Is the CCSD density matrix that of any state? Acrylonitrile (H₂CCHCN) with C3–N at 2 Å, (8e, 8o)

The model geometry is planar Cs, with these bond lengths in Å: C1–C2 1.33; C2–C3 1.41; C3–N 1.15; C1–H1 1.08; C1–H2 1.08; C2–H3 1.09. Angles: C2–C3–N 180°, C3–C2–C1 123°, H3–C2–C1 122°, H1–C1–C2 122°, H2–C1–C2 122°. Dihedral: C3–C2–C1–H1 0°. From there C3–N is set to 2 Å, the pieces moving rigidly. H is the Coulomb Hamiltonian of 8 electrons in the 8 natural orbitals of a ¹A′ CASSCF/cc-pVDZ solution, with 10 inner orbitals (10 a′) kept full. This finite model is defined by its integrals in double precision, and its lower bounds say nothing about the continuum.

Orbitals (Cs labels; main atomic weights):
1 (a″): π(C–C); C2 2p 50%, C1 2p 37%
2 (a′): σ(C3–N); N 2p 44%, C3 2p 29%
3 (a′): in-plane π(C3–N); N 2p 58%, C3 2p 40%
4 (a″): π(C3–N); N 2p 56%, C3 2p 32%
5 (a″): π*(C3–N); N 2p 43%, C3 2p 42%
6 (a′): in-plane π*(C3–N); C3 2p 56%, N 2p 42%
7 (a′): σ*(C3–N); N 2p 55%, C3 2s 22%
8 (a″): π*(C–C); C2 2p 49%, C1 2p 37%

The determinant Φ with occupations |22220000⟩ lies at −169.2701 hartree. E is H's lowest singlet eigenvalue, in millihartree (mEh) from there, and −E will be called the correlation energy. Which positivity conditions do the CCSD moments break, and does that take the CCSD energy below E?

Energy bounds are rounded outwards (lower ones down, upper ones up), and the Hartree–Fock, MP2, CCSD and CCSD(T) energies towards E. The bounds' gaps, and the percentages that follow, come from the printed numbers.

⟨H⟩ is linear in the one- and two-electron density matrices (the moments), so its minimum under conditions that every state obeys is a lower bound, here certified in interval arithmetic. The minimizing moments are called the optimum. With annihilators a, occupations n = a†a and their total N, ⟨B†B⟩ ≥ 0 for any linear combination B of monomials aa (D), a†a† (Q) or a†a (G). For aaa (T1) or a†aa (T2), the three-electron terms cancel in ⟨B†B + BB†⟩ ≥ 0. The moments are spin-invariant, and obey the sum rules ⟨X(N − 8)⟩ = ⟨XS_z⟩ = 0 for X = 1 or a†a.

Full CI (900 ¹A′ functions) gives a state Ψ with the leading weights |22220000⟩ 0.451, |22202000⟩ 0.107, |22111100⟩ 0.093, |22020200⟩ 0.090, |21120110⟩ 0.039, |21211010⟩ 0.035. Ψ proves E ≤ −375.15 and is numerically exact, so a lower bound's gap to that is its own slack. MP2, CCSD (iterated from the CISD amplitudes) and CCSD(T) are floating-point values for the same H, on the restricted Hartree–Fock solution that Φ relaxes to. Its HOMO–LUMO gap is 0.29 hartree. In mEh from Φ, it lies at −79.31, MP2 at −213.02, CCSD at −351.99 and CCSD(T) at −480.87. Counted from Hartree–Fock, as is usual, the correlation energy would be only 295.84 mEh, and the shares of −E below would be 1.3 times as large.

The CCSD moments are symmetrized matrix elements between its left (Λ) and right states. They obey the sum rules and give its energy, but since the two states differ, squares need not be positive. Like the optima, they are uncertified. In this selection, n with no arrow counts both spins, and S is an orbital's spin.
rounded mean of | Ψ | CCSD | DQG+T1+T2 | DQG
n₁ | 1.913 | 1.908 | 1.910 | 1.900
n₂ | 1.762 | 1.850 | 1.765 | 1.786
n₃ | 1.499 | 1.748 | 1.516 | 1.506
n₄ | 1.455 | 1.504 | 1.475 | 1.450
n₅ | 0.547 | 0.498 | 0.528 | 0.546
n₆ | 0.499 | 0.251 | 0.483 | 0.488
n₇ | 0.240 | 0.153 | 0.238 | 0.228
n₈ | 0.083 | 0.088 | 0.086 | 0.096
a†₅↑a†₅↓a₄↓a₄↑ | −0.328 | −0.356 | −0.320 | −0.294
a†₆↑a†₆↓a₃↓a₃↑ | −0.321 | −0.304 | −0.310 | −0.295
a†₇↑a†₇↓a₂↓a₂↑ | −0.208 | −0.155 | −0.206 | −0.202
S₅·S₆ | −0.069 | −0.049 | −0.072 | −0.103
S₃·S₄ | −0.069 | −0.048 | −0.072 | −0.093

An eigenvalue is the least value of a condition's mean square over B with coefficients of norm 1. For the CCSD moments:
condition | eigenvalue | its operator B
D | −0.088 | 0.86 a₆↓a₆↑ + 0.30 a₃↓a₃↑ − 0.29 a₅↓a₅↑ − 0.17 a₄↓a₄↑ − 0.16 a₇↓a₇↑ + …
Q | −0.087 | 0.88 a†₃↑a†₃↓ + 0.31 a†₆↑a†₆↓ − 0.27 a†₄↑a†₄↓ − 0.18 a†₅↑a†₅↓ − 0.13 a†₂↑a†₂↓ + …
G | −0.22 | 0.47 a†₃↑a₆↑ + 0.47 a†₃↓a₆↓ + 0.25 a†₂↑a₇↑ + 0.25 a†₂↓a₇↓ − 0.23 a†₄↑a₅↑ + …
T1 | −0.096 | 0.42 a₆↑a₅↑a₃↓ − 0.39 a₆↓a₅↑a₃↑ − 0.35 a₆↑a₄↑a₃↓ − 0.35 a₄↑a₃↓a₃↑ − 0.35 a₆↓a₆↑a₄↑ + …
T2 | −0.24 | 0.49 n₆↑a₃↑ + 0.33 n₆↓a₃↑ − 0.28 a†₃↓a₆↓a₆↑ − 0.22 n₃↓a₃↑ − 0.21 a†₂↓a₇↓a₃↑ + …

CCSD violates D, for example on orbitals 3 [in-plane π(C3–N)] and 6 [in-plane π*(C3–N)]. Take B₁ = a₃↓a₃↑ and B₂ = a₆↓a₆↑.
rounded mean of | Ψ | CCSD
B₁†B₁ = n₃↑n₃↓ | 0.663 | 0.781
B₂†B₂ = n₆↑n₆↓ | 0.163 | 0.032
B₁†B₂ = a†₃↑a†₃↓a₆↓a₆↑ | −0.321 | −0.304
In the last column the cross term's size exceeds the Cauchy–Schwarz limit √(0.781×0.032) = 0.158. For B = B₁ + 2B₂, ⟨B†B⟩ = 0.781 + 4×0.032 − 4×0.304 = −0.307, against 0.031 in Ψ.

CCSD violates Q, for example on orbitals 3 [in-plane π(C3–N)] and 6 [in-plane π*(C3–N)]. Take B₁ = a†₆↑a†₆↓ and B₂ = a†₃↑a†₃↓.
rounded mean of | Ψ | CCSD
B₁†B₁ = (1−n₆↑)(1−n₆↓) = 1 − n₆↑ − n₆↓ + n₆↑n₆↓ | 0.664 | 0.781
B₂†B₂ = (1−n₃↑)(1−n₃↓) = 1 − n₃↑ − n₃↓ + n₃↑n₃↓ | 0.164 | 0.033
B₁†B₂ = a₆↓a₆↑a†₃↑a†₃↓ = a†₃↑a†₃↓a₆↓a₆↑ | −0.321 | −0.304
In the last column the cross term's size exceeds the Cauchy–Schwarz limit √(0.781×0.033) = 0.161. For B = B₁ + 2B₂, ⟨B†B⟩ = 0.781 + 4×0.033 − 4×0.304 = −0.303, against 0.036 in Ψ.

CCSD violates G, for example on orbitals 3 [in-plane π(C3–N)] and 6 [in-plane π*(C3–N)]. Take B₁ = a†₆↑a₃↓ and B₂ = a†₃↑a₆↓.
rounded mean of | Ψ | CCSD
B₁†B₁ = n₃↓(1−n₆↑) = n₃↓ − n₃↓n₆↑ | 0.714 | 0.821
B₂†B₂ = (1−n₃↑)n₆↓ = n₆↓ − n₃↑n₆↓ | 0.214 | 0.072
B₁†B₂ = a†₃↓a₆↑a†₃↑a₆↓ = −a†₃↑a†₃↓a₆↓a₆↑ | 0.321 | 0.304
In the last column the cross term's size exceeds the Cauchy–Schwarz limit √(0.821×0.072) = 0.243. For B = B₁ − 3B₂, ⟨B†B⟩ = 0.821 + 9×0.072 − 6×0.304 = −0.355, against 0.714 in Ψ.

CCSD violates T1, for example on orbitals 3 [in-plane π(C3–N)], 6 [in-plane π*(C3–N)] and 7 [σ*(C3–N)]. Take B₁ = a₇↑a₆↓a₆↑ and B₂ = a₇↑a₃↓a₃↑ (braces are anticommutators).
rounded mean of | Ψ | CCSD
{B₁†, B₁} = n₆↑n₆↓n₇↑ + (1−n₆↑)(1−n₆↓)(1−n₇↑) = 1 − n₆↑ − n₆↓ − n₇↑ + n₆↑n₆↓ + n₆↑n₇↑ + n₆↓n₇↑ | 0.639 | 0.728
{B₂†, B₂} = n₃↑n₃↓n₇↑ + (1−n₃↑)(1−n₃↓)(1−n₇↑) | 0.186 | 0.082
{B₁†, B₂} = [n₇↑ + (1−n₇↑)]a†₆↑a†₆↓a₃↓a₃↑ = a†₆↑a†₆↓a₃↓a₃↑ | −0.321 | −0.304
In the last column the cross term's size exceeds the Cauchy–Schwarz limit √(0.728×0.082) = 0.244. For B = B₁ + 2B₂, ⟨B†B + BB†⟩ = 0.728 + 4×0.082 − 4×0.304 = −0.160, against 0.099 in Ψ.

CCSD violates T2, for example on orbitals 2 [σ(C3–N)], 3 [in-plane π(C3–N)] and 6 [in-plane π*(C3–N)]. Take B₁ = a†₂↓a₆↓a₆↑ and B₂ = a†₂↓a₃↓a₃↑.
rounded mean of | Ψ | CCSD
{B₁†, B₁} = (1−n₂↓)n₆↑n₆↓ + n₂↓(1−n₆↑)(1−n₆↓) = n₂↓ − n₂↓n₆↑ − n₂↓n₆↓ + n₆↑n₆↓ | 0.641 | 0.730
{B₂†, B₂} = (1−n₂↓)n₃↑n₃↓ + n₂↓(1−n₃↑)(1−n₃↓) | 0.188 | 0.085
{B₁†, B₂} = [(1−n₂↓) + n₂↓]a†₆↑a†₆↓a₃↓a₃↑ = a†₆↑a†₆↓a₃↓a₃↑ | −0.321 | −0.304
In the last column the cross term's size exceeds the Cauchy–Schwarz limit √(0.730×0.085) = 0.249. For B = B₁ + 2B₂, ⟨B†B + BB†⟩ = 0.730 + 4×0.085 − 4×0.304 = −0.146, against 0.109 in Ψ.

The lower bounds L are:
conditions | L | gap over −E | seconds
DQ | −2498.69 | 566% | 0.2
DQG | −402.79 | 7.4% | 0.3
DQG+T1 | −389.32 | 3.8% | 0.7
DQG+T1+T2 | −380.52 | 1.4% | 5.0
Each comes with an identity ⟨H⟩ − L = a sum of squares, which holds for any moments that obey the sum rules. Split by condition, the certificates found give, in mEh:
certificate | moments | D | Q | G | T1 | T2 | rounding | ⟨H⟩ − L
DQ | Ψ | 1036.34 | 1087.19 | – | – | – | 0.01 | 2123.54
DQ | CCSD | 1046.64 | 1100.05 | – | – | – | 0.01 | 2146.70
DQG | Ψ | 3.25 | 6.07 | 18.31 | – | – | 0.01 | 27.64
DQG | CCSD | 3.80 | 4.45 | 42.55 | – | – | 0.00 | 50.80
DQG+T1 | Ψ | 1.16 | 1.52 | 6.94 | 4.55 | – | 0.00 | 14.17
DQG+T1 | CCSD | −1.66 | 3.07 | 31.46 | 4.45 | – | 0.01 | 37.33
DQG+T1+T2 | Ψ | 0.25 | 0.41 | 1.68 | 0.09 | 2.94 | 0.00 | 5.37
DQG+T1+T2 | CCSD | −1.08 | 1.16 | 21.19 | 0.13 | 7.12 | 0.01 | 28.53

CCSD is at least 23.16 mEh above E (about 6.2% of −E), although no state has its moments. DQG already shows that CCSD(T) is below E, and DQG+T1+T2 puts it at least 100.35 mEh below (about 27% of −E). MP2 is at least 162.13 mEh above E (about 43% of −E).